The cost of spin 8 in Ag²⁵⁺

In atomic units and in the continuum, 22 electrons around a fixed charge 47 have H = Σ (pᵢ²/2 − 47/rᵢ) + Σ 1/rᵢⱼ, with 231 pairs. E is the lowest energy, and E′ the lowest with 19 spins up and 3 down (total spin at least 8). Bound Δ = E′ − E.

Final and intermediate bounds are rounded outwards (lower ones down, upper ones up), with their coefficients rounded in the safe direction. Percentages come from the printed numbers.

1. Bare shells. Each spin has n² places at −2209/(2n²). Freely filled, the shells hold 2, 8, 12. At spin 8 they hold 1, 4, 9, 5 up and 1, 2 down. Without repulsion,
E ≥ −(2209/2)·(2 + 8/4 + 12/9) = −17672/3 ≥ −5891,
E′ ≥ −(2209/2)·(2 + 6/4 + 9/9 + 5/16) = −170093/32 ≥ −5316.

2. Screened shells. Let v = δ/(e^(δr) − 1). Lowering the centrifugal 1/r² to v² + δv makes −47v solvable (Eckart), with levels −(47/n − nδ/2)²/2 for all ℓ < n. Once n²δ ≥ 94 a level counts as 0, which is higher. The two fillings give at least
S = −(47 − δ/2)² − 4(47/2 − δ)² − 6(47/3 − 3δ/2)² = −17672/3 + 517δ − 71δ²/4;
S′ = −(47 − δ/2)² − 3(47/2 − δ)² − (9/2)(47/3 − 3δ/2)² = −19881/4 + 799δ/2 − 107δ²/8, if δ ≥ 47/8, which unbinds n = 4 and leaves 5 of the 22 at zero energy.
A cloud with potential Q(1/r − v) turns p²/2 − 47/r into Q/47 of the screened operator plus 1 − Q/47 of the bare one, and each is filled separately.

3. Onsager's inequality. The kernel (1 − e^(−μr))/r < 1/r is positive definite, and completing its square about a potential u(r)/r with u(0) = 0 gives Σ 1/rᵢⱼ ≥ Σ u(rᵢ)/rᵢ − ½∫(u′² + u″²/μ²)dr − 11μ. For u = Q(1 − rv) the integral term is Q²(δ + δ³/(5μ²))(15 − π²)/36, and (15 − π²)/36 < 1/7. Here and below, the rows show each energy's best Q from a scan of integers, and one other.
Q = 22, μ = 1.4δ: E ≥ (22/47)S − (25/47)·5891 − (484/7 + 484/(35·1.4²) + 22·1.4/2)δ ≥ −5891 + 150.4δ − 8.309δ², at least −5211 for δ = 9.1.
Q = 25, μ = 1.5δ: E ≥ (25/47)S − (22/47)·5891 − (625/7 + 625/(35·1.5²) + 22·1.5/2)δ ≥ −5891 + 161.2δ − 9.442δ², at least −5203 for δ = 8.5.
Q = 22, μ = 1.4δ: E′ ≥ (22/47)S′ − (25/47)·5316 − (484/7 + 484/(35·1.4²) + 22·1.4/2)δ ≥ −5155 + 95.40δ − 6.261δ², at least −4792 for δ = 7.6.
Q = 23, μ = 1.4δ: E′ ≥ (23/47)S′ − (24/47)·5316 − (529/7 + 529/(35·1.4²) + 22·1.4/2)δ ≥ −5147 + 96.81δ − 6.546δ², at least −4790 for δ = 7.4.

4. Trial states. For this bound, take the fillings 1s² 2p⁶ 2s² 3d¹⁰ 3s² and 1s² 2p⁵ 2s¹ 3d⁵ 3s¹ 3p³ 4f⁵, which needn't be the atom's own. Average over determinants and drop exchange. By Newton's theorem each pair repels by at most ⟨1/r⟩ of its later member, so each subshell sees a point charge Z* and can be hydrogenic. Within a nodeless one there is a further factor 1 − C(4n, 2n)/16ⁿ, at most 5/8 for 1s, 0.73 for 2p, 0.78 for 3d and 0.81 for 4f. Some combination of hydrogenic 2p and 3p is orthogonal to the 2p already chosen, and serves as 3p with energy at most −Z*²/18; likewise for 2s and 3s.
1s²: Z* = 47 − 5/16 = 46.6875, energy −2·46.6875²/2 ≤ −2179
2p⁶: Z* = 47 − 2 − 2.5·0.73 = 43.175, energy −6·43.175²/8 ≤ −1398
2s²: Z* = 47 − 8 − 0.5 = 38.5, energy −2·38.5²/8 ≤ −370
3d¹⁰: Z* = 47 − 10 − 4.5·0.78 = 33.49, energy −10·33.49²/18 ≤ −623
3s²: Z* = 47 − 20 − 0.5 = 26.5, energy −2·26.5²/18 ≤ −78
The sum gives E ≤ −4648.
1s²: Z* = 47 − 5/16 = 46.6875, energy −2·46.6875²/2 ≤ −2179
2p⁵ (3↑, 2↓): Z* = 47 − 2 − 2·0.73 = 43.54, energy −5·43.54²/8 ≤ −1184
2s¹ (1↑, 0↓): Z* = 47 − 7 = 40, energy −40²/8 = −200
3d⁵ (5↑, 0↓): Z* = 47 − 8 − 2·0.78 = 37.44, energy −5·37.44²/18 ≤ −389
3s¹ (1↑, 0↓): Z* = 47 − 13 = 34, energy −34²/18 ≤ −64
3p³ (3↑, 0↓): Z* = 47 − 14 − 1 = 32, energy −3·32²/18 ≤ −170
4f⁵ (5↑, 0↓): Z* = 47 − 17 − 2·0.81 = 28.38, energy −5·28.38²/32 ≤ −125
The sum gives E′ ≤ −4311.

Result: Δ ≥ 4648 − 4790 = −142 and Δ ≤ 5203 − 4311 = 892. The first says less than the trivial Δ ≥ 0, so these bounds don't exclude spin 8 from the ground state. The interval from 0 to 892 is 155% as wide as the bare value of Δ, which step 1 puts at 5891 − 5316 = 575. A numerical mean field gives −4819 and −4455, so Δ ≈ 364 (uncertified).

Second case. E is the lowest energy, and E′ the lowest with 17 spins up and 5 down (total spin at least 6).

1. Bare shells. Each spin has n² places at −2209/(2n²). Freely filled, the shells hold 2, 8, 12. At spin 6 they hold 1, 4, 9, 3 up and 1, 4 down. Without repulsion,
E ≥ −(2209/2)·(2 + 8/4 + 12/9) = −17672/3 ≥ −5891,
E′ ≥ −(2209/2)·(2 + 8/4 + 9/9 + 3/16) = −183347/32 ≥ −5730.

2. Screened shells. The two fillings give at least
S = −(47 − δ/2)² − 4(47/2 − δ)² − 6(47/3 − 3δ/2)² = −17672/3 + 517δ − 71δ²/4;
S′ = −(47 − δ/2)² − 4(47/2 − δ)² − (9/2)(47/3 − 3δ/2)² = −11045/2 + 893δ/2 − 115δ²/8, if δ ≥ 47/8, which unbinds n = 4 and leaves 3 of the 22 at zero energy.

3. Onsager's inequality. The kernel (1 − e^(−μr))/r < 1/r is positive definite, and completing its square about a potential u(r)/r with u(0) = 0 gives Σ 1/rᵢⱼ ≥ Σ u(rᵢ)/rᵢ − ½∫(u′² + u″²/μ²)dr − 11μ.
Q = 22, μ = 1.4δ: E ≥ (22/47)S − (25/47)·5891 − (484/7 + 484/(35·1.4²) + 22·1.4/2)δ ≥ −5891 + 150.4δ − 8.309δ², at least −5211 for δ = 9.1.
Q = 25, μ = 1.5δ: E ≥ (25/47)S − (22/47)·5891 − (625/7 + 625/(35·1.5²) + 22·1.5/2)δ ≥ −5891 + 161.2δ − 9.442δ², at least −5203 for δ = 8.5.
Q = 22, μ = 1.4δ: E′ ≥ (22/47)S′ − (25/47)·5730 − (484/7 + 484/(35·1.4²) + 22·1.4/2)δ ≥ −5633 + 117.4δ − 6.729δ², at least −5121 for δ = 8.7.
Q = 24, μ = 1.4δ: E′ ≥ (24/47)S′ − (23/47)·5730 − (576/7 + 576/(35·1.4²) + 22·1.4/2)δ ≥ −5625 + 121.9δ − 7.341δ², at least −5119 for δ = 8.3.

4. Trial states.
1s²: Z* = 47 − 5/16 = 46.6875, energy −2·46.6875²/2 ≤ −2179
2p⁶: Z* = 47 − 2 − 2.5·0.73 = 43.175, energy −6·43.175²/8 ≤ −1398
2s²: Z* = 47 − 8 − 0.5 = 38.5, energy −2·38.5²/8 ≤ −370
3d¹⁰: Z* = 47 − 10 − 4.5·0.78 = 33.49, energy −10·33.49²/18 ≤ −623
3s²: Z* = 47 − 20 − 0.5 = 26.5, energy −2·26.5²/18 ≤ −78
The sum gives E ≤ −4648.
1s²: Z* = 47 − 5/16 = 46.6875, energy −2·46.6875²/2 ≤ −2179
2p⁶: Z* = 47 − 2 − 2.5·0.73 = 43.175, energy −6·43.175²/8 ≤ −1398
2s²: Z* = 47 − 8 − 0.5 = 38.5, energy −2·38.5²/8 ≤ −370
3d⁵ (5↑, 0↓): Z* = 47 − 10 − 2·0.78 = 35.44, energy −5·35.44²/18 ≤ −348
3s¹ (1↑, 0↓): Z* = 47 − 15 = 32, energy −32²/18 ≤ −56
3p³ (3↑, 0↓): Z* = 47 − 16 − 1 = 30, energy −3·30²/18 = −150
4f³ (3↑, 0↓): Z* = 47 − 19 − 0.81 = 27.19, energy −3·27.19²/32 ≤ −69
The sum gives E′ ≤ −4570.

Result: Δ ≥ 4648 − 5119 = −471 and Δ ≤ 5203 − 4570 = 633. The first says less than the trivial Δ ≥ 0, so these bounds don't exclude spin 6 from the ground state. The interval from 0 to 633 is 393% as wide as the bare value of Δ, which step 1 puts at 5891 − 5730 = 161. A numerical mean field gives −4819 and −4734, so Δ ≈ 85 (uncertified).